Pairing of 15 active neutrons in orbits of a spherical Nilsson potential: quasi-spin bounds

Above a frozen core, the model keeps four levels (1p3/2, 0f5/2, 1p1/2, 0g9/2) at ε = 0, 0.7, 1.4, 4.4 MeV, with room for 2, 3, 1, 5 time-reversed pairs. Of the 15 neutrons, one in 0f5/2 stays unpaired (seniority 1), and its fixed energy 0.7 is left out. With p_j pairs in level j, and S₊ = Σ S_j₊ creating a pair in any state,
H = 1.4 p₂ + 2.8 p₃ + 8.8 p₄ − G S₊S₋, G = 2 MeV.
Bound the lowest energy E in this sector.

Bounds are rounded outwards (lower ones down, upper ones up), and the terms that go into them to the safe side. Gaps come from the printed numbers, unless stated otherwise.

Blocking leaves Ω = 2, 2, 1, 5 places for 7 pairs. The levels are quasi-spins 1, 1, 1/2, 5/2, with S_j₊S_j₋ = p_j(Ω_j − p_j + 1). The Fermi sea p = (2, 2, 1, 2) gives E ≤ 23.2 − 2·(2·1 + 2·1 + 1·1 + 2·4) = −2.8. The total quasi-spin is ≤ 5, so its Casimir gives S₊S₋ ≤ 7·4 = 28 and E ≥ 23.2 − 2·28 = −32.8. The state φ that attains 28 fills each level to 7/10, and has energy (7/10)·49.6 − 56 ≤ −21.28.

Cauchy–Schwarz. Here the hole ordering S₊S₋ = S₋S₊ + 4 does better. With weights w = 0.191, 0.205, 0.11, 0.494 of sum 1, S₋S₊ ≤ Σ S_j₋S_j₊/w_j, so H ≥ Σ f_j(p_j) − 8 with convex f_j:
f₁ = −(2/0.191)(p + 1)(2 − p), increments 0, 20.94
f₂ = 1.4 p − (2/0.205)(p + 1)(2 − p), increments 1.40, 20.91
f₃ = 2.8 p − (2/0.11)(p + 1)(1 − p), increments 20.98
f₄ = 8.8 p − (2/0.494)(p + 1)(5 − p), increments −3.35, 4.75, 12.85, 20.95, 29.04
The 7 smallest increments end at 20.94 (next: 20.95) and give p = (2, 2, 0, 3), so E ≥ 0 + 2.8 − 18.182 − 5.989 − 8 ≥ −29.38.

Schur complement. The state φ draws 7 of 10 places without replacement, so its energy variance is (7·3/9)·[398.96/10 − (49.6/10)²] ≤ 35.687. Orthogonal to φ the quasi-spin is ≤ 4, so S₊S₋ ≤ 6·3 and H ≥ 23.2 − 2·18 = −12.8. The lower root of (−21.28 − E)(−12.8 − E) = 35.687 gives E ≥ −24.37.

Barta. No off-diagonal element of H is positive, so E is at least the least local energy Hψ/ψ of any ψ > 0. With the amplitude Π x_j^p_j on each placement of the 7 pairs, Hψ/ψ = Σ 2ε_j p_j − G[7 + (Σ p_j/x_j)(Σ (Ω_j − p_j) x_j)]. For x = 1, 0.945, 0.892, 0.657, the five lowest of the 14 fillings p and the highest are
(2, 0, 0, 5): 44 − 2·(7 + 9.610351·2.782) ≥ −23.472
(0, 1, 1, 5): 48.2 − 2·(7 + 9.78963·2.945) ≥ −23.461
(0, 2, 0, 5): 46.8 − 2·(7 + 9.7268·2.892) ≥ −23.460
(1, 1, 0, 5): 45.4 − 2·(7 + 9.6686·2.837) ≥ −23.460
(1, 0, 1, 5): 46.8 − 2·(7 + 9.73143·2.89) ≥ −23.448
(1, 2, 1, 3): 32 − 2·(7 + 8.8037·2.314) ≥ −22.744
So E ≥ −23.472.

Two-level pieces. Write H as a sum of three pieces, each with one step of the spectrum and a share of G, so that E is at least the sum of their minima. With q pairs above level k, a piece is tridiagonal in q, for two quasi-spins that Perron–Frobenius makes maximal.
k | piece | quasi-spins | q | lowest ≥
1 | 1.4 q − 0.22 S₊S₋ | 1, 4 | 5 to 7 | 1.412
2 | 1.4 q − 0.32 S₊S₋ | 2, 3 | 3 to 6 | −3.405
3 | 6 q − 1.46 S₊S₋ | 5/2, 5/2 | 2 to 5 | −21.305
Piece 1 has diagonal (2.16, 4, 6.72) and off-diagonal −0.22·(6, √28). Shifted by −1.412, its pivots are 0.748, 0.259, 0.067 > 0.
Piece 2 has diagonal (−0.92, −0.16, 1.88, 5.2) and off-diagonal −0.32·(√48, √60, 6). Shifted by 3.405, its pivots are 2.49, 1.27, 0.436, 0.15 > 0.
Piece 3 has diagonal (−6.98, −6.82, −0.82, 11.02) and off-diagonal −1.46·(√45, 8, √45). Shifted by 21.305, its pivots are 14.3, 7.79, 2.97, 0.028 > 0.
Summing all three, E ≥ −23.298.

The projected BCS state (S₁₊ + 0.94 S₂₊ + 0.88 S₃₊ + 0.65 S₄₊)⁷|blocked⟩/7! has a squared norm of about 4.91, the t⁷ coefficient of (1 + t)² (1 + 0.8836 t)² (1 + 0.7744 t) (1 + 0.4225 t)⁵. It has ⟨p⟩ ≈ 1.61, 1.57, 0.757, 3.07 and, from unrounded values, Σ 2ε_j⟨p_j⟩ ≤ 31.30197 and ⟨S₊S₋⟩ ≥ 27.165815, so E ≤ 31.30197 − 2·27.165815 ≤ −23.0296. Barta's least and greatest local energies Hψ/ψ for a converged ψ > 0 (14 components, 10 ms) give −23.0310 ≤ E ≤ −23.0309, with ⟨p⟩ ≈ 1.61, 1.57, 0.759, 3.06. That upper bound is a gain of 20.2309 MeV on the sea, of which this projected state misses 0.0064%.

The column G = 2 gives the gap from each lower bound above to −23.0309, as a share of that gain. The other two use their own gains, and retuned, unrounded bounds.
method | G = 0.5 | G = 2 | G = 8 | time
Casimir | 317% | 48% | 10% | <1 ms
Cauchy–Schwarz | 8.6% | 31% | 34% | 30 ms
Schur | 236% | 6.6% | 0.067% | <1 ms
Barta | 25% | 2.2% | 0.11% | 20 ms
two-level pieces | 15% | 1.3% | 0.071% | 30 ms